Bottom of the lowest band, from local energies, in an oblique lattice with plane group p2

A particle in the infinite continuum has H = −∇² + V, where

V = −0.2 C₁ + 0.4 C₂
C₁ = cos x
C₂ = cos(x − y)

The coordinates are the phases bᵢ·r of the cell's reciprocal basis, so ∇² = ∂x² + 0.5∂x∂y + 1.25∂y², with energies in units of ħ²b₁²/2m. Reciprocal vectors G = (h, j) have integer entries, and |G|² = h² + 0.5hj + 1.25j². Bound the least energy E₀, which is measured from V's mean.

Bounds are rounded outwards (lower ones down, upper ones up). Percentages come from the printed numbers.

Term by term, V ≥ v = −(0.2×1 + 0.4×1) = −0.6. To improve on E₀ ≥ −0.6, write H = (∇ + ∇S)†·(∇ + ∇S) + ε, with S real and periodic. Here ε = V + ∇²S − |∇S|² is the local energy of exp(−S). The first term is nonnegative and annihilates exp(−S), so min ε ≤ E₀ ≤ max ε (Barta).

Build S from C₁ and C₂. Each symmetrized wave C below has −∇²C = tC, so its coefficient in ∇Cᵢ·∇Cⱼ is that in CᵢCⱼ times (tᵢ + tⱼ − t)/2.

wave | t | size at most
C₁ | 1 | 1
C₂ | 1.75 | 1
C₃ = cos y | 1.25 | 1
C₄ = cos 2x | 4 | 1
C₅ = cos(2x − y) | 4.25 | 1
C₆ = cos(2x − 2y) | 7 | 1

C₁² = 1/2 + (1/2) C₄, so |∇C₁|² = 1/2 − (1/2) C₄
C₁C₂ = (1/2) C₃ + (1/2) C₅, so ∇C₁·∇C₂ = (3/8) C₃ − (3/8) C₅
C₂² = 1/2 + (1/2) C₆, so |∇C₂|² = 7/8 − (7/8) C₆

For S = s₁C₁ + s₂C₂, ε has mean −0.5 s₁² − 0.875 s₂², and its terms include C₁ times −0.2 − s₁ and C₂ times 0.4 − 1.75 s₂.

The coefficients −0.2 and 8/35 would make ∇²S cancel V. Tuned for a term-by-term estimate, S = −0.2 C₁ + 0.23 C₂ gives
ε = −0.0662875 − 0.0025 C₂ + 0.0345 C₃ + 0.02 C₄ − 0.0345 C₅ + 0.0462875 C₆.
The waves add up to at most 0.13779 in size, so E₀ ≥ −0.2041.

Tuned for the true minimum, S = −0.16 C₁ + 0.19 C₂ gives
ε = −0.0443875 − 0.04 C₁ + 0.0675 C₂ + 0.0228 C₃ + 0.0128 C₄ − 0.0228 C₅ + 0.0315875 C₆.
At (π/2, π), ε ≈ −0.1344, and subdivision proves −0.1559 ≤ ε ≤ 0.108 everywhere.

Since min ε is concave in S, it can be maximized numerically, and then proved by subdivision. The listed waves join S in order of their terms' sizes in the last ε above. The shortfall is measured from the upper end of −0.06490981 ≤ E₀ ≤ −0.06490980, which Ritz's method and a Schur complement give in 469 fully symmetric functions (the ground state is positive, so it has that symmetry).

waves in S | rounded coefficients of C₁, C₂ | E₀ ≥ | relative shortfall | time
C₁ and C₂ | −0.15, 0.19 | −0.1559 | 140% | 38 ms
+ C₃, C₆ | −0.17, 0.21 | −0.1010 | 56% | 50 ms
+ C₄, C₅ | −0.19, 0.22 | −0.0774 | 19% | 60 ms
+ 6 more from the previous row's ε | −0.20, 0.22 | −0.0669 | 3.1% | 0.1 s
+ 12 more from the previous row's ε | −0.20, 0.22 | −0.06506 | 0.23% | 0.2 s
+ 24 more from the previous row's ε | −0.20, 0.22 | −0.0649123 | 0.0039% | 0.6 s

Add one wave to C₁ and C₂ and optimize again. C₃ with a rounded coefficient of 0.035 gives E₀ ≥ −0.1154 (removing 45% of the shortfall), C₄ with 0.0079 gives −0.1347 (23%), C₅ with −0.012 gives −0.1165 (43%) and C₆ with 0.0076 gives −0.1186 (41%).

Second-order perturbation theory gives −0.2²×(1/2)/1 − 0.4²×(1/2)/1.75 ≈ −0.06571, which is provably too low, by about 1.2% of |E₀|.